Ground-state bootstrap of an anharmonic well in a magnetic field

A spinless particle of unit mass and charge moves in ℝ², with ħ = 1, in a uniform field B = 4 across the plane. H = ½(p − A)² + V, with A = ½B(−y, x) and
  V = 2x² + 0.1x⁴ + 2y² + 0.25y⁴ + 0.5x²y + x²y².
Bound the ground energy E₀ on both sides.

Bounds, including those on V and trial energies, are rounded outwards (lower ones down, upper ones up). Widths, growth factors and percentages come from the printed numbers, and keep two significant digits.

Expanded,
  H = 0.5p_x² + 0.5p_y² − 2xp_y + 2yp_x + 0.1x⁴ + x²y² + 0.25y⁴ + 0.5x²y + 4x² + 4y².
Means are averaged over the symmetry x → −x with complex conjugation. The equations of motion are
  i[H, x] = p_x + 2y
  i[H, y] = p_y − 2x
  i[H, p_x] = 2p_y − 0.4x³ − 2xy² − xy − 8x
  i[H, p_y] = −2p_x − 2x²y − y³ − 0.5x² − 8y
and stationarity gives
  O = x: ⟨p_x⟩ + 2⟨y⟩ = 0
  O = p_y: −2⟨p_x⟩ − 2⟨x²y⟩ − ⟨y³⟩ − 0.5⟨x²⟩ − 8⟨y⟩ = 0
  O = xy: ⟨xp_y⟩ + ⟨yp_x⟩ − 2⟨x²⟩ + 2⟨y²⟩ = 0
  O = xp_x: ⟨p_x²⟩ + 2⟨xp_y⟩ + 2⟨yp_x⟩ − 0.4⟨x⁴⟩ − 2⟨x²y²⟩ − ⟨x²y⟩ − 8⟨x²⟩ = 0
  O = yp_y: ⟨p_y²⟩ − 2⟨xp_y⟩ − 2⟨yp_x⟩ − 2⟨x²y²⟩ − ⟨y⁴⟩ − 0.5⟨x²y⟩ − 8⟨y²⟩ = 0
No operator lowers the ground energy, so ⟨O†[H, O]⟩ ≥ 0:
  O = x − iy: −⟨xp_y⟩ + ⟨yp_x⟩ + 2⟨x²⟩ + 2⟨y²⟩ + 1 ≥ 0
  O = p_x + ip_y: −2⟨p_x²⟩ − 2⟨p_y²⟩ + 0.4⟨x³p_y⟩ − 2⟨x²yp_x⟩ + 2⟨xy²p_y⟩ − ⟨y³p_x⟩ − 0.5⟨x²p_x⟩ + ⟨xyp_y⟩ + 8⟨xp_y⟩ − 8⟨yp_x⟩ + 1.6⟨x²⟩ + 2.5⟨y²⟩ + 0.5⟨y⟩ + 8 ≥ 0
  O = p_x − ip_y: 2⟨p_x²⟩ + 2⟨p_y²⟩ − 0.4⟨x³p_y⟩ + 2⟨x²yp_x⟩ − 2⟨xy²p_y⟩ + ⟨y³p_x⟩ + 0.5⟨x²p_x⟩ − ⟨xyp_y⟩ − 8⟨xp_y⟩ + 8⟨yp_x⟩ + 1.6⟨x²⟩ + 2.5⟨y²⟩ + 0.5⟨y⟩ + 8 ≥ 0
  O = p_x − ix: −⟨p_x²⟩ + 2⟨xp_y⟩ − 2⟨yp_x⟩ − 0.4⟨x⁴⟩ − 2⟨x²y²⟩ − ⟨x²y⟩ − 7.4⟨x²⟩ + ⟨y²⟩ + 0.5⟨y⟩ + 4.5 ≥ 0
  O = p_y − iy: −⟨p_y²⟩ + 2⟨xp_y⟩ − 2⟨yp_x⟩ − 2⟨x²y²⟩ − ⟨y⁴⟩ − 0.5⟨x²y⟩ + ⟨x²⟩ − 6.5⟨y²⟩ + 4.5 ≥ 0
Products of x and p are Weyl-ordered.

The lowest Landau level and V ≥ −0.001, which a sum of squares proves, give E₀ ≥ 1.999. With mixed moments, H equals 2.84 + v†Gv, where the positive pivots of G's Gaussian elimination show that it is a sum of squares:
  v = (ip_y, p_x, y², ixy, x², y, ix, 1), G = [0.5, 0.3489, −0.0031, 0, 0.00004, 1.437, −1, 0.01386; 0.3489, 0.5, 0, −0.0814, 0, 1, −1.428, 0; −0.0031, 0, 0.25, −0.0007, 0.1444, 0, 0, −0.06884; 0, −0.0814, −0.0007, 0.7112, 0.00001, 0.001, 0.2447, 0.00307; 0.00004, 0, 0.1444, 0.00001, 0.1, 0.0053, 0, −0.04258; 1.437, 1, 0, 0.001, 0.0053, 4.13768, −2.866, 0.0376; −1, −1.428, 0, 0.2447, 0, −2.866, 4.08516, −0.00018; 0.01386, 0, −0.06884, 0.00307, −0.04258, 0.0376, −0.00018, 0.025], pivots ≈ 0.50, 0.26, 0.25, 0.69, 0.017, 0.0074, 0.0065, 0.0049
So E₀ ≥ 2.84.

By themselves, squares O†O with O above weight 2 add nothing, since their leading terms can't cancel. They count in the rows that impose both ⟨O†O⟩ ≥ 0 and ⟨O†[H, O]⟩ ≥ 0. The weights are 1 for x and y and 2 for each momentum. The table has the least and greatest ⟨H⟩ that the constraints allow, for all O up to a weight, from exactly checked semidefinite duals. The width between them is relative to E₀ − min V ≈ 2.89.

constraints | free moments | lower | upper | width | seconds
squares only | 16 | 2.848 | none | — | 0.01
both, weight 2 | 13 | 2.848 | 2.939 | 0.031 | 0.03
both, weight 3 | 27 | 2.888000 | 2.88869 | 2.4×10⁻⁴ | 0.06
both, weight 4 | 43 | 2.88802074 | 2.88802109 | 1.2×10⁻⁷ | 0.3

A trial state with 46 oscillator states a mode gives E₀ ≤ 2.88802077. With constraints left out at weight 3, each bound's distance from the opposite end of the best interval, [2.88802074, 2.88802077], grows by the factor in brackets:

restriction | lower | upper
momenta appear in no product | 2.88702 (×48) | 2.937 (×73)
no O above weight 2 mixes variables | 2.8796 (×410) | 2.8976 (×14)
⟨O†[H, O]⟩ ≥ 0 only to weight 2, stationarity kept | 2.848 (×1900) | 2.939 (×76)
⟨O†O⟩ only to weight 2 | 2.851 (×1800) | 2.938 (×75)

With ⟨H⟩ at most the trial state's energy, the constraints bound other means, beside uncertified values.

mean of | certified at weight 3 | an optimum with squares only
L = xp_y − yp_x | [0.001187, 0.001280] | 0.00069
x² + y² | [0.34021, 0.34028] | 0.35
y | [−0.01735, −0.01726] | −0.018
x² − y² | [0.005606, 0.005655] | 0.0022
(x² + y²)² | [0.22955, 0.22999] | 0.13

The trial states (x + iy)ᵐ exp(−(x² + y²)/4v) have energies
  m = 0: 0.25/v + 8v + 2.05v² ≤ 2.890 at v = 0.17
  m = 1: 0.5/v − 2 + 16v + 6.15v² ≤ 3.839 at v = 0.17
At B = 0, weight 3 and a trial state put the ground energy in [2.11088, 2.11100], so the diamagnetic shift is in [0.777020, 0.777141]. Keeping the zero-field state adds B²⟨x² + y²⟩/8 ≈ 0.908, which is 17% above the shift's upper bound. In other fields, at weight 3:

B | E₀ | ⟨xp_y − yp_x⟩
2 | [2.3274, 2.3290] | [0.0006, 0.0016]
6 | [3.64309, 3.64342] | [0.0010, 0.0017]
8 | [4.49681, 4.49699] | [0.0009, 0.0015]